Relaxation rate of a facilitated spin chain with a softened constraint

In equilibrium the sites of an infinite chain independently hold 0 or 1, with probabilities 2/3 and 1/3. Site i is redrawn at rate 1 if all of {i − 1, i + 1} are 1, and at rate 1/4 otherwise. Bound the generator's gap Δ.

All bounds are rounded outwards (lower ones down, upper ones up). The percentage width comes from the printed bounds, as does the percentage after “at least”, which is rounded down.

Minus the generator is H = Σhᵢ, where hᵢ = g(1 − average over site i), and the rate g depends on the context, which is written with a dot for that site. Comparison with independent sites gives Δ ≥ 1/4.

On 2 free sites (in parentheses) between fixed ones, the nonzero blocks of H are
0(00,01,10,11)0: [[2,−1,−1,0], [−2,3,0,−1], [−2,0,3,−1], [0,−2,−2,4]]/12, eigenvalues 0, 1/4 (×2), 1/2
0(00,01,10,11)1 (and 1 more with this spectrum): [[2,−1,−1,0], [−2,3,0,−1], [−2,0,6,−4], [0,−2,−8,10]]/12, characteristic polynomial x(4x − 1)(8x² − 12x + 3), eigenvalues 0, 1/4, (3 − √3)/4, (3 + √3)/4
1(00,01,10,11)1: [[2,−1,−1,0], [−2,6,0,−4], [−2,0,6,−4], [0,−8,−8,16]]/12, characteristic polynomial x(2x − 1)(2x² − 4x + 1), eigenvalues 0, (2 − √2)/2, 1/2, (2 + √2)/2

On 3 free sites, the slowest blocks of H are
0(000,001,010,011,100,101,110,111)0: [[3,−1,−1,0,−1,0,0,0], [−2,4,0,−1,0,−1,0,0], [−2,0,4,−1,0,0,−1,0], [0,−2,−2,5,0,0,0,−1], [−2,0,0,0,4,−1,−1,0], [0,−2,0,0,−2,8,0,−4], [0,0,−2,0,−2,0,5,−1], [0,0,0,−2,0,−8,−2,12]]/12, characteristic polynomial x(4x − 1)²(2x − 1)²(48x³ − 108x² + 66x − 11), eigenvalues 0, 1/4 (×2), 0.276, 1/2 (×2), 0.607, …
0(000,001,010,011,100,101,110,111)1 (and 1 more with this spectrum): [[3,−1,−1,0,−1,0,0,0], [−2,4,0,−1,0,−1,0,0], [−2,0,7,−4,0,0,−1,0], [0,−2,−8,11,0,0,0,−1], [−2,0,0,0,4,−1,−1,0], [0,−2,0,0,−2,8,0,−4], [0,0,−2,0,−2,0,8,−4], [0,0,0,−2,0,−8,−8,18]]/12, characteristic polynomial x(4x − 1)(3072x⁶ − 15360x⁵ + 28992x⁴ − 26496x³ + 12456x² − 2876x + 257), eigenvalues 0, 1/4, 0.276, 0.337, 0.542, …

A short certificate, checked exactly, is M = {h₁,h₂} + ΣᵢΣ_P aᵢ(P) g(P) Pᵢ ≥ 0, where h = Σg(P) P, with one projector P for each context:
context | g | a₁, a₂ | g − Σa
0·0, 0·1, 1·0 | 1/4 | 0, 0 | 1/4
1·1 | 1 | 3/8, 3/8 | 1/4
The anticommutators have total weight 1 at distance 1, as in H², and farther terms commute and have products ≥ 0. So the translates of M add up to at most H² − (1/4)H, and Δ ≥ 1/4.

Upper bounds. A test function Σₓe^(ikx)uₓ gives Δ ≤ f/S, its Dirichlet form over its variance, per site. Below, [w] is 1 where the string w occurs and 0 elsewhere. For u = [00] at k = 0, f sums probability × rate × |change|² over one direction of each move that contributes: 0(1→0)0 4/27 × 1/6 × 4; 0(1→0)1 2/27 × 1/6 × 1; 1(1→0)0 2/27 × 1/6 × 1. S is the Fourier sum of the covariances at all distances, and both come from unrounded values. The best few distinct bounds from each length of string, with k the best multiple of π/2 or π/3 for each u:
u | mean | covariance at distance 0, 1, … | k | S | f | Δ ≤
[0] | 2/3 | 2/9 | 0 | 2/9 | 2/27 | 1/3
[00] | 4/9 | 20/81, 8/81 | 0 | 4/9 | 10/81 | 5/18
[01] | 2/9 | 14/81, −4/81 | π | 22/81 | 8/81 | 4/11
[000] | 8/27 | 152/729, 80/729, 32/729 | 0 | 376/729 | 118/729 | 59/188
[001] | 4/27 | 92/729, −16/729, −16/729 | π/2 | 124/729 | 44/729 | 11/31
[0000] | 16/81 | 1040/6561, 608/6561, 320/6561, 128/6561 | 0 | 3152/6561 | 1120/6561 | 70/197
[00000] | 32/243 | 0.114, 0.0704, 0.0412, 0.0217, … | 0 | 0.3983 | 0.1600 | 0.402
[000000] | 64/729 | 0.0801, 0.0508, 0.0313, 0.0183, … | 0 | 0.3079 | 0.1394 | 0.453
Optimizing u on 2, 3, 7, 9 sites (2, 4, 64, 256 parameters, 0.5 s) gives Δ ≤ 0.2713, 0.26903, 0.268805, 0.268805 at k = 0.

Lower bounds. Let εₘ be the least nonzero level of m consecutive terms with the worst fixed boundary. Terms more than 1 apart commute, so their products are ≥ 0, and ‖h‖ ≤ 1. Squaring the block and adding its translates, as Knabe did, then gives Δ ≥ (mεₘ − 1)/(m − 1). Gosset and Mozgunov's weights j(m + 1 − j) on the terms give (75/77)(ε₈ − 1/15) at m = 8. More flexibly, a semidefinite program makes Σᵢⱼhᵢhⱼ/(m − |i − j|) − γΣhᵢ/m + Y⊗1 − 1⊗Y ≥ 0 on the block, where Y acts on the excited states of m − 1 terms, within each class of strings that they connect. Over all translates Y cancels and only distant products are missing, so H² ≥ γH and Δ ≥ γ.
m | largest matrix | εₘ ≥ | that boundary | Knabe | Gosset–Mozgunov | unknowns in Y | γ | seconds
2 | 4 | 1/4 | 0…0 | none | none | 4 | 0.249 | 0.02
3 | 8 | 1/4 | 0…0 | none | none | 24 | 0.26849 | 0.02
4 | 16 | 1/4 | 0…0 | none | 5/84 | 112 | 0.268780 | 0.03
5 | 32 | 1/4 | 0…0 | 1/16 | 0.117 | – | not run | <0.01
6 | 64 | 1/4 | 0…0 | 1/10 | 4/27 | – | not run | 0.01
7 | 128 | 0.249999 | 0…0 | 0.124 | 0.166 | – | not run | 0.03
8 | 256 | 0.249999 | 0…0 | 0.142 | 0.178 | – | not run | 0.1

What mattered at m = 4. Each version of that inequality is limited by a worst block state (uncertified), whose products at distance 0, 1, … add up to about the best γ, in units of its energy. With Y = 0 it has 50, ≈0, ≈0, 50% of its energy on successive terms (averaged over degenerate states), whereas Y forces equal shares.
version | % of its energy in the leading contexts | products by distance | γ
Y = 0 | 0·0: 66, 0·1: 17, 1·0: 17 | 0.250, ≈0, ≈0, ≈0 | 0.249
no products beyond distance 1 | 0·0: 60, 0·1: 19, 1·0: 19, 1·1: 2 | 0.264, −0.0001 | 0.2637
full | 0·0: 66, 0·1: 16, 1·0: 16, 1·1: 2 | 0.266, 0.001, 0.003, 0.0002 | 0.268780

So 0.268780 ≤ Δ ≤ 0.268805, a width of 0.0093% of the upper bound. The level ε₈ ≤ 0.250001, with 50, ≈0, ≈0, ≈0, ≈0, ≈0, ≈0, 50% of its energy on successive terms (averaged over its degenerate states), lies at least 6.9% below Δ: the ends put it inside the bulk gap.